From density inequalities to an energy bound: Md⁸⁵⁺

Md⁸⁵⁺ (sulfur-like mendelevium) has 16 electrons and a fixed nucleus, with H = Σᵢ(−½∇ᵢ² − 101/rᵢ) + W (continuum, nonrelativistic, atomic units), where W sums 1/rᵢⱼ over 120 pairs. A state with density ρ has kinetic energy T ≥ K∫ρ^(5/3) with K = 2.235 (Lieb–Thirring, with Frank, Hundertmark, Jex and Nam's constant), and ⟨W⟩ ≥ D(ρ) − C∫ρ^(4/3) with C = 1.68 (Lieb–Oxford), where D is the Hartree energy. Use them to bound Md⁸⁵⁺'s lowest energy E.

Bounds are rounded outwards (lower ones down, upper ones up). Gaps and percentages come from the printed numbers.

The Hartree–Fock determinant [Ne] 3s² 3p⁴ ³P gives E ≤ −22306. It has T = 22306 against K∫ρ^(5/3) = 16152, and a repulsion 210 below its Hartree energy against the allowance C∫ρ^(4/3) = 444 (ρ spherically averaged). So Lieb–Thirring gives away 6154, or 28% of T, and Lieb–Oxford 234.

Without W, Lieb–Thirring gives E ≥ −1.471 × 101² × 16^(1/3) ≥ −37812, where the exact shells give −101²(2/2 + 8/8 + 6/18) ≥ −23803. To keep W, use D(ρ) ≥ ∫Vρ − D(σ), which drops D(ρ − σ) ≥ 0. Here σ is a sum of Gaussians of charges q and radii a, with the potential V = Σq erf(r/a)/r. Then E ≥ 16μ − D(σ) + ∫min[Kρ^(5/3) − Cρ^(4/3) − (101/r − V + μ)ρ], minimized over ρ at each point. With (q, a) = (0.15, 0.0015), (0.94, 0.007), (3.6, 0.022), (11.3, 0.057) and μ = −610, E ≥ −35983. That is still 12180 below the bare shells.

Instead, apply Lieb–Thirring only to a share ε of T, just to tame the concave term, and keep the rest exact. As f(ρ) = εKρ^(5/3) − Cρ^(4/3) ≥ −C²ρ/(4εK), that costs about εT + 16C²/(4εK) = 22306ε + 5.05/ε, which suggests ε ≈ 0.015. The full bound is best at ε = 0.015, which leaves 16 electrons in h = −0.4925∇² − 101/r + V − C²/(0.06K), a shift of about 21.0. Then (q, a) = (1.3, 0.0088), (6.7, 0.037), (8, 0.11) gives D(σ) ≤ 1678.7 (the unrounded sum of self-energies near 76.6, 484, 232 and cross terms near 258, 106, 521) and, per electron, the lower bounds 1s² −4828.7, 2s² −1097.1, 2p⁶ −1075.6, 3s² −469.9, 3p⁴ −461.8, so E ≥ −21092.2 − 1678.7 ≥ −22771.

A better line under f is a tangent to its convex envelope g, taken at the local value of σ: f(ρ) ≥ g(σ) + g′(σ)(ρ − σ). For ε = 0.019, g = f above ρ = (C/(2εK))³ = 7740, where the determinant has about 5.0 electrons. Now h = −0.4905∇² − 101/r + V + g′(σ), with (q, a) = (0.15, 0.0044), (1.2, 0.01), (6.7, 0.038), (7.8, 0.11). The tables give its terms at a few radii (adding V's parts as rounded), and then its filled levels beside the unscreened ones.

r | σ | V | g′(σ)
0.01 | 103000 | 15 + 101 + 194 + 80 = 390 | 50.5
0.02 | 21600 | 7 + 60 + 182 + 79 = 328 | −7.49
0.05 | 4740 | 3 + 24 + 126 + 75 = 228 | −16.6
0.1 | 482 | 1 + 12 + 67 + 63 = 143 | −16.6
0.2 | 38.6 | 0.7 + 6.0 + 33.5 + 38.6 = 78.8 | −16.6

subshell | electrons | −101²/(1.962n²) | determinant's orbital energy | level ≥
1s | 2 | −5199 | −4805 | −4789.9
2s | 2 | −1300 | −1086 | −1093.8
2p | 6 | −1300 | −1064 | −1075.9
3s | 2 | −578 | −453 | −467.1
3p | 4 | −578 | −445 | −459.9

With D(σ) ≤ 1644.9 (the unrounded sum of self-energies near 2.04, 57.4, 471, 221 and cross terms near 18.6, 29.6, 12.0, 231, 95.6, 507) and ∫[σg′(σ) − g(σ)] ≤ 78.9, E ≥ −20996.6 − 1644.9 − 78.9 ≥ −22721. Other shares, with σ refitted, give:

ε | constant shift: E ≥ | tangent: E ≥ | gain
0.005 | −23219 | −23219 | none
0.009 | −22860 | −22854 | 6
0.04 | −23145 | −22804 | 341
0.08 | −24082 | −23058 | 1024

Evaluating each step in the determinant splits the gap (uncertified):

step | constant, ε = 0.015 | tangent, ε = 0.019
Lieb–Oxford | 234.0 | 234.0
Lieb–Thirring on εT | 92.3 | 116.9
replacing f by a line | 134.8 | 59.6
D(ρ − σ) | 0.2 | 0.1
the rest (orbital relaxation, mesh and rounding) | 3.7 | 4.4

The pointwise, constant and tangent bounds miss the determinant by 61%, 2.1% and 1.9% of its energy. In the last, Lieb–Oxford causes 56% of the gap. The bound −22721 closes 72% of the bare shells' gap. Onsager's smearing, which needs no share of T, gives the best bound, E ≥ −22492. The pointwise, constant and tangent bounds took 0.6, 0.6 and 4 seconds, but the constant one started from the σ of Onsager's bound, which took 2.